Weighted clusters for a Kitaev–Heisenberg–Γ-type model on the honeycomb lattice, K = −1, J = 1, Γ = 1

Spins 1/2 with Pauli matrices σ = (X, Y, Z) sit on the infinite honeycomb lattice. Its 2D cell has six sites (A1 to A6), and A4(0,−1) is A4 shifted by (0,−1) cells. Each cell's nine bonds are equivalent, with K = −1: x-bonds A1–A2, A3–A4, A5–A6; y-bonds A1–A4(0,−1), A2–A5(1,−1), A3–A6(1,0); z-bonds A1–A6, A2–A3, A4–A5.
H = Σ K σᵞᵢσᵞⱼ + J Σ σᵢ·σⱼ + Γ Σ (σᵅᵢσᵝⱼ + σᵝᵢσᵅⱼ) counts each bond once, with J = 1 and Γ = 1. Here γ is the bond's own axis, and α and β are the other two. Bound the ground-state energy per site, e.

Bounds are rounded outwards (lower ones down, upper ones up). Unless stated otherwise, gaps and percentages come from the printed numbers.

Let k be the mean of ⟨σᵞσᵞ⟩ over the bonds, c that of ⟨σ·σ⟩ over the bonds and g that of ⟨σᵅσᵝ + σᵝσᵅ⟩ over the bonds. Then e = −1.5 k + 1.5 c + 1.5 g. A symmetry that permutes the bonds' axes permutes X, Y and Z with them, by a rotation that includes time reversal if the permutation is odd. One bond is diagonal in Bell states, with levels −2, 2, −2, 2. Term by term, e ≥ −(3/2) × 2 = −3.0000.

Any state bounds e from above. These repeat a unit along the given cell vectors, perhaps with commuting or disjoint gates on top, so that interval arithmetic can evaluate them on the infinite lattice.
optimized unit | repeated by | e ≤
six unentangled spins | (1,0) (0,1) | −2 + 10⁻⁶
six spins with 9 commuting gates exp(−iθSᶻSᶻ), one a bond, in local axes | (1,0) (0,1) | −2.0610
one 12-site cluster | (1,0) (1,−2) | −2.0481
one 16-site and one 8-site cluster joined by four 4-site and one 3-site gate | (2,0) (0,2) | −2.0642

For Anderson's cluster bound, spread one cell's total couplings, −9 for k, 9 for c and 9 for g, over the matching terms in a cluster, to make an operator W. Averaged over its symmetry copies, ⟨W⟩ = 6e in the ground state, so e ≥ λ/6 for its lowest eigenvalue λ. The weights can be tuned, and other terms added with weights that cancel over equivalent places, since neither changes that average. These are five of 17 clusters tried with tuned weights, each the best trade-off of bound and simplicity in its size range, except IV, picked as a weaker contrast:
I, A1 with two of its three neighbours and two further sites: A1, A6, A4(0,−1), A5, A3(0,−1)
II, A1 with its three neighbours and three further sites: A1, A2, A6, A4(0,−1), A3(−1,0), A5(0,−1), A2(−1,0)
III, A1 with its three neighbours and four further sites: A1, A2, A6, A4(0,−1), A5, A3(0,−1), A3(−1,0), A5(0,−1)
IV, a hexagon with two of its six neighbours: A1, A2, A3, A4, A5, A6, A1(0,1), A3(−1,0)
V, a hexagon with four of its six neighbours: A1, A2, A3, A4, A5, A6, A1(0,1), A3(−1,0), A4(0,−1), A6(1,0)

The table has certified lower bounds on e, with the number of free weights in brackets. The gap is from a row's best bound to the best trial state's energy, relative to that energy's magnitude, 2.0642.
cluster | sites | bonds | equal weights | tuned weights | added pair terms | added four-site terms | gap | seconds
I | 5 | 4 | −2.4615 | −2.3916 (3) | −2.1964 (28) | −2.1924 (64) | 6.2% | 0.5
II | 7 | 7 | −2.2965 | −2.2588 (9) | −2.0754 (80) | not run | 0.54% | 10
III | 8 | 7 | −2.3451 | −2.2232 (9) | −2.0723 (106) | not run | 0.39% | 14
IV | 8 | 8 | −2.2834 | −2.2400 (9) | −2.0720 (106) | not run | 0.38% | 22
V | 10 | 10 | −2.2698 | −2.1928 (6) | −2.0694 (81) | not run | 0.25% | 28
On V, tuned weights close 37% of the gap from −2.2698 and added pair terms 60%.

Number the sites of V from 1 to 10. Each row's terms share its weight evenly.
for | terms | equal weight | mean in a ground state of that W | tuned weight
k | 1–2, 2–3, 4–5, 5–6 | −3.6 | −0.301 | −3.6
k | 1–6, 3–4 | −1.8 | −0.458 | −4.9
k | 1–9, 3–10, 4–7, 6–8 | −3.6 | 0.000 | −0.5
c | 1–2, 2–3, 4–5, 5–6 | 3.6 | −1.105 | 3.9
c | 1–6, 3–4 | 1.8 | −1.232 | 2.8
c | 1–9, 3–10, 4–7, 6–8 | 3.6 | −0.844 | 2.3
g | 1–2, 2–3, 4–5, 5–6 | 3.6 | −0.645 | 4.5
g | 1–6, 3–4 | 1.8 | −0.518 | 0.7
g | 1–9, 3–10, 4–7, 6–8 | 3.6 | −0.844 | 3.8
Equal weights let k be −0.458 on 1–6 but 0.000 on the equivalent 1–9. Tuning gives these two terms the weights −2.5 and −0.13, and both means become −0.315 in a mixture of the tuned W's lowest states. With these rounded weights, interval Cholesky factorization proves W ≥ −13.1583, so e ≥ −2.1931. The table's −2.1928 comes from a separate certificate, with the weights tuned to seven decimals.

That optimum still tells apart operators that the lattice makes equivalent. Added terms equalize the sets (a), (b) and (c) in turn, each the best of up to four tried, using 18 of the 75 further free weights.
set | added terms | mean just before its turn | weight
(a) | X₁Y₂, Y₅X₆, Y₂Z₃, Z₄Y₅ | −0.426 | −3.54
(a) | X₁Z₂, X₂Z₃, Z₄X₅, Z₅X₆ | −0.150 | 0.84
(a) | Y₁X₂, X₅Y₆, Z₂Y₃, Y₄Z₅ | −0.155 | −1.86
(a) | Z₁X₂, Z₂X₃, X₄Z₅, X₅Z₆ | −0.216 | 2.32
(a) | X₁Z₆, X₃Z₄, Z₃X₄, Z₁X₆ | −0.229 | 3.62
(a) | X₃Y₄, Y₃X₄, Y₁Z₆, Z₁Y₆ | −0.263 | 0.93
(a) | X₁Y₉, X₆Y₈, Z₄Y₇, Z₃Y₁₀ | −0.117 | 0.4
(a) | Y₆X₈, Y₁X₉, Y₃Z₁₀, Y₄Z₇ | −0.387 | −1.62
(a) | Y₄X₇, Y₃X₁₀, Y₁Z₉, Y₆Z₈ | −0.395 | −1.47
(a) | X₃Y₁₀, X₄Y₇, Z₆Y₈, Z₁Y₉ | −0.107 | 0.38
(b) | X₁Y₃, Y₄X₆, Y₁Z₃, Z₄Y₆ | 0.280 | −1.78
(b) | X₂Y₆, Y₁X₅, Y₃Z₅, Z₂Y₄ | 0.290 | −0.4
(b) | X₃Y₅, Y₂X₄, Y₂Z₆, Z₁Y₅ | 0.305 | −0.13
(b) | X₁Y₈, X₆Y₉, Z₃Y₇, Z₄Y₁₀ | 0.305 | 0.5
(b) | X₃Z₇, X₄Z₁₀, Z₁X₈, Z₆X₉ | 0.308 | 0.73
(b) | X₂Z₉, X₅Z₈, Z₅X₇, Z₂X₁₀ | 0.316 | 0.64
(b) | X₂Y₁₀, X₅Y₇, Z₅Y₈, Z₂Y₉ | 0.304 | 0.44
(c) | X₁X₄, X₃X₆, Z₁Z₄, Z₃Z₆ | −0.298 | 0.16
(c) | X₂X₅, Z₂Z₅ | −0.329 | −0.09
(c) | X₇X₁₀, Z₈Z₉ | −0.401 | −0.15
(c) | Y₇Y₁₀, Y₈Y₉ | −0.376 | 0.08
The nine earlier weights are now −4.6, −3.02, −1.38, 3.74, 3.49, 1.77, 3.52, 3.43, 2.05. With this rounding, W ≥ −12.4785, so e ≥ −2.0798, a gain of 0.1133. With unrounded weights, the three steps bring 94%, 5% and 1% of the gain. The table's −2.0694 comes from a separate certificate, with all 81 free weights tuned to seven decimals.

The best lower bound is the table's entry for V with added pair terms, whose certificate isn't printed. So −2.0694 ≤ e ≤ −2.0642, which is 0.0642 to 0.0694 below the unentangled state's −2. Diagonalizing 12 sites with periods (1,0) (1,−2) gives an uncertified −2.0660.
uncertified mean | optimum of cluster V | best trial state | difference × coefficient in e
k | −0.4039 | −0.4051 | 0.0018
c | −1.2286 | −1.2195 | 0.0137
g | −0.5548 | −0.5617 | −0.0104
The last column adds up to 0.0051, which differs from cluster V's gap of 0.0052 owing to rounding.

Retuning cluster III, without added terms, at other values of Γ gives these bounds, beside its uncertified means:
Γ | e ≥ | k | c | g
0.25 | −1.6872 | −0.43 | −1.48 | −0.28
0.5 | −1.8258 | −0.38 | −1.38 | −0.44
0.75 | −2.0088 | −0.35 | −1.30 | −0.53
1.25 | −2.4810 | −0.12 | −0.84 | −0.75
1.5 | −2.7811 | 0.004 | −0.59 | −0.84
2 | −3.4609 | 0.20 | −0.19 | −0.96
Used as a trial state at another Γ, the original ground state has energy e + (1.5 g)(Γ − 1), which can't be below that row's bound. Since e ≤ −2.0642, Γ = 2 gives g ≥ (−3.4609 + 2.0642)/1.5 ≥ −0.932 and Γ = 0.25 gives g ≤ (−1.6872 + 2.0642)/(−1.125) ≤ −0.335.